Casimir bounds for Cr₄Ni₂ as an open chain of 6

Sites 1, 3, 4, 6 are Cr³⁺ (s = 3/2); sites 2, 5 are Ni²⁺ (s = 1). H = Σ J Sᵢ·Sⱼ over 5 bonds (model values, cm⁻¹):
J = 20 on 3–4
J = 16 on 1–2, 2–3, 4–5, 5–6
Bound E₀, the lowest of its 2304 energies, by splitting H into solvable pieces.

Bounds are rounded outwards (lower ones down, upper ones up). Gaps, the slack and its shares come from the printed numbers.

If H is a sum of pieces, E₀ is at least the sum of their lowest eigenvalues. S(A) sums the spins on the sites A, so S(A)² = Σ s(s+1) + 2Σ Sᵢ·Sⱼ. Two such spins of sizes a and b, coupled to c (written a ⊗ b → c), have S(A)·S(B) = [c(c+1) − a(a+1) − b(b+1)]/2. Images are under (1 6)(2 5)(3 4).

Minimizing each bond, E₀ ≥ −4×16×1×(3/2 + 1) − 20×(3/2)×(3/2 + 1) = −235. That would need S₂·S(1,3) = −2×2.5 = −5, below its minimum −4.

A star is a site with some of its neighbours. A linear program shares the couplings among stars:
  16 S₂·S(1,3) ≥ −16×1×(3 + 1) = −64; likewise S₅·S(4,6)
  20 S₃·S₄ ≥ −20×(3/2)×(3/2 + 1) = −75
So E₀ ≥ −2×64 − 75 = −203.

Any state's mean energy bounds E₀ from above. A collinear state with 2, 4, 6 down satisfies every bond and gives −45 − 4×24 = −141. In a coupled state Sᵢ acts as gᵢS(A) (projection theorem), with g = 1 at first. Joining A to B adds the energy K times the product S(A)·S(B), where K = Σ J gᵢgⱼ over the bonds between them:
  Align S(1,3) to 3: g = 1/2.
  Align S(4,6) to 3: g = 1/2.
  S(1,3) with S₂, 3 ⊗ 1 → 2: product (6 − 12 − 2)/2 = −4, K = 2×16×(1/2) = 16, energy −64; g scales by (12 − 4)/6 = 4/3 and −1/3.
  S(1,2,3) with S(4,6), 2 ⊗ 3 → 1: product (2 − 6 − 12)/2 = −8, K = 20×(1/2)×(2/3) = 20/3, energy −160/3; g scales by (6 − 8)/2 = −1 and 2.
  S(1,2,3,4,6) with S₅, 1 ⊗ 1 → 0: product (0 − 2 − 2)/2 = −2, K = 2×16 = 32, energy −64.
So E₀ ≤ −2×64 − 160/3 = −544/3, with S = 0.

method | certified E₀ | relative gap to −188.58
5 bonds | ≥ −235.00 | 25%
+ 4 stars | ≥ −203.00 | 7.6%
+ mixtures of S(A)², S(B)², S(A)·S(B) (<0.1 s) | ≥ −203.00 | 7.6%
SDP, ⟨O†O⟩ ≥ 0 for O linear in the spins (9 moments, <0.1 s) | ≥ −250.28 | 33%
SDP, O quadratic (75 moments, <0.1 s) | ≥ −189.44 | 0.46%
collinear | ≤ −141.00 | 25%
coupled | ≤ −181.33 | 3.8%
diagonalization (blocks ≤ 81, <0.1 s) | −188.59 to −188.58 | 0

Uncertified ⟨Sᵢ·Sⱼ⟩, averaged over images, in the ground state (coupled state in brackets): −2.19 (−2.00) on 1–2, −1.68 (−2.00) on 2–3, −3.24 (−2.67) on 3–4. The last split's slack, −188.58 + 203 = 14.42, divides among its pieces by how far their means in that state (from unrounded correlations) exceed their minima:
piece | mean | minimum | share with images
20 S₃·S₄ | −64.75 | −75 | 71%
16 S₂·S(1,3) | −61.92 | −64 | 29%

Diagonalization finds S = 0 for the ground state. It puts other total spins, led by 1, above −186.05, so at least 2.53 cm⁻¹ higher.